Bound states of a network with nine attractive vertices and four leads

The wires are AB, AD, EH, GL, IK, JM of length 1; EG, GJ, HI of length 2; BC, CE, DF, IL of length 3. Half-infinite leads start at C (two of them), I and L. A continuous ψ has the energy ∫ψ′² + Σαψ(vertex)², with α = −1 at A, C, D, E, H, I, J, L and M; α = 0 at F; α = 2 at B, G and K. Count the levels λ = −κ² below the continuum, and bound them.

Bounds on λ and κ are rounded outwards (lower ones down, upper ones up), and for the supersolution κ coth κℓ is rounded down and κ/sinh κℓ up. Percentages and factors come from the printed bounds, and are rounded up.

For given vertex values, named after the vertices, the least energy is approached with ψ linear on the wires and nearly constant on the leads:

A² + 10B²/3 − C²/3 + D²/3 + 5E²/6 + F²/3 + 4G² + H²/2 + 5I²/6 + J²/2 + 3K² + L²/3 − 2AB − 2AD − 2BC/3 − 2CE/3 − 2DF/3 − EG − 2EH − GJ − 2GL − HI − 2IK − 2IL/3 − 2JM
= (1/3)(F − D)² + 3(K − I/3)² + (A − B − D)² − (D + B)² + (10/3)(B − C/10)² − (11/30)(C + 10E/11)² + (25/22)(E − 11G/25 − 22H/25)² − (19/50)(H + 22G/19 + 25I/19)² + (22/19)(I + G/2 − 19L/66)² + (47/198)(L − 165G/47)² + (101/94)(G − 47J/101)² + (27/101)(J − 101M/27)² − (101/27)M².

With four negative squares, there are exactly four negative levels.

Cutting every wire at its midpoint lowers all levels, and forcing ψ = 0 at a vertex's neighbours raises the lowest. Either way, each attractive vertex is left at the centre of a star, whose κ solves one equation.

vertex | cut star | pinned star
A | κ[2 tanh(κ/2)] = 1, κ ≤ 1.044 | unbound: Σ1/ℓ = 2 ≥ 1
C | κ[2 + 2 tanh(3κ/2)] = 1, κ ≤ 0.341 | κ[2 + 2 coth(3κ)] = 1, κ ≥ 0.145
D | κ[tanh(κ/2) + tanh(3κ/2)] = 1, κ ≤ 0.816 | unbound: Σ1/ℓ = 4/3 ≥ 1
E | κ[tanh(κ/2) + tanh(κ) + tanh(3κ/2)] = 1, κ ≤ 0.627 | unbound: Σ1/ℓ = 11/6 ≥ 1
H, J | κ[tanh(κ/2) + tanh(κ)] = 1, κ ≤ 0.888 | unbound: Σ1/ℓ = 3/2 ≥ 1
I | κ[1 + tanh(κ/2) + tanh(κ) + tanh(3κ/2)] = 1, κ ≤ 0.449 | unbound: Σ1/ℓ = 11/6 ≥ 1
L | κ[1 + tanh(κ/2) + tanh(3κ/2)] = 1, κ ≤ 0.524 | unbound: Σ1/ℓ = 4/3 ≥ 1
M | κ[tanh(κ/2)] = 1, κ ≤ 1.544 | unbound: Σ1/ℓ = 1 ≥ 1

So −2.39 ≤ λ₁ ≤ −0.0210.

For given vertex values, the least energy plus κ²∫ψ² is a quadratic form. Its matrix Q has the diagonal α + κ×(leads) + Σκ coth κℓ and the off-diagonals −κ/sinh κℓ. At κ = 1.17, (κ coth κℓ, κ/sinh κℓ) is (1.419, 0.804) for ℓ = 1; (1.191, 0.228) for ℓ = 2; (1.172, 0.071) for ℓ = 3. Rounded down and applied to (1, 1, 1, 1, 1, 1, 2, 1, 1, 26, 1, 1, 50), Q gives

A: 1.838×1 − 0.804×(1 + 1) = 0.23
B: 4.591×1 − 0.804×1 − 0.071×1 = 3.716
C: 3.684×1 − 0.071×(1 + 1) = 3.542
D: 1.591×1 − 0.804×1 − 0.071×1 = 0.716
E: 2.782×1 − 0.071×1 − 0.228×2 − 0.804×1 = 1.451
F: 1.172×1 − 0.071×1 = 1.101
G: 5.801×2 − 0.228×(1 + 26) − 0.804×1 = 4.642
H: 1.610×1 − 0.804×1 − 0.228×1 = 0.578
I: 3.952×1 − 0.228×1 − 0.804×1 − 0.071×1 = 2.849
J: 1.610×26 − 0.228×2 − 0.804×50 = 1.204
K: 3.419×1 − 0.804×1 = 2.615
L: 2.761×1 − 0.804×2 − 0.071×1 = 1.082
M: 0.419×50 − 0.804×26 = 0.046

Such a positive vector with no negative row (a supersolution) makes Q positive semidefinite, so λ₁ ≥ −1.3689. In general Q has one negative pivot for each level below −κ². Take the pivots from A to M.

At κ = 1.159 they are 1.82, 4.22, 3.64, 1.19, 2.75, 1.16, 5.76, 1.36, 3.87, 1.58, 3.24, 2.62, 0.0013, and at 1.158 the negative one is M's −9.5×10⁻⁵, so −1.3433 ≤ λ₁ ≤ −1.3409.
At κ = 0.678 they are 1.30, 3.19, 1.75, 0.049, 1.61, 0.037, 4.61, 0.376, 1.93, 0.892, 2.70, 1.30, −0.821, and at 0.677 the negative ones are F's −0.0015 and M's −0.82, so −0.4597 ≤ λ₂ ≤ −0.4583.
At κ = 0.56 they are 1.20, 2.95, 1.30, −0.238, 1.36, 0.797, 4.37, 0.114, 0.495, 0.733, 1.23, −0.052, 2.10, and at 0.559 the negative ones are D's −0.24, L's −0.34 and M's −0.47, so −0.3136 ≤ λ₃ ≤ −0.3124.
At κ = 0.162 they are 1.02, 2.39, −0.00058, 28.1, −5.38, 0.479, 4.08, 0.662, 0.682, 0.467, 1.56, −0.011, 3.17, and at 0.161 the negative ones are C's −0.0033, E's −6.6, L's −0.035 and M's −0.35, so −0.02625 ≤ λ₄ ≤ −0.02592.

Against those upper bounds, κ² of the deepest cut stars overstates the binding energies by at most 78%, a factor of 2.4, a factor of 2.6 and a factor of 31, and the supersolution, with κ set just above the numerical ground state's, overstates the first by at most 2.1%.

With R the inverse of the zero-energy form's matrix, changing one α by −1/Rᵥᵥ makes that form singular, and a level passes through zero.

vertex | α | Rᵥᵥ | the count becomes
A | −1 | 0 | 4 for every α
B | 2 | 29/101 | 5 for α < −43/29 ≈ −1.48
C | −1 | −130/101 | 3 for α ≥ −29/130 ≈ −0.223
D | −1 | −72/101 | 3 for α ≥ 29/72 ≈ 0.403
E | −1 | 176/101 | 5 for α < −277/176 ≈ −1.57
F | 0 | 231/101 | 5 for α < −101/231 ≈ −0.437
G | 2 | 94/101 | 5 for α < 87/94 ≈ 0.926
H | −1 | 261/101 | 5 for α < −362/261 ≈ −1.39
I | −1 | 147/101 | 5 for α < −248/147 ≈ −1.69
J | −1 | 0 | 4 for every α
K | 2 | 50/101 | 5 for α < −1/50 ≈ −0.0200
L | −1 | 15.68 | 5 for α < about −1.06
M | −1 | −27/101 | 3 for α ≥ 74/27 ≈ 2.74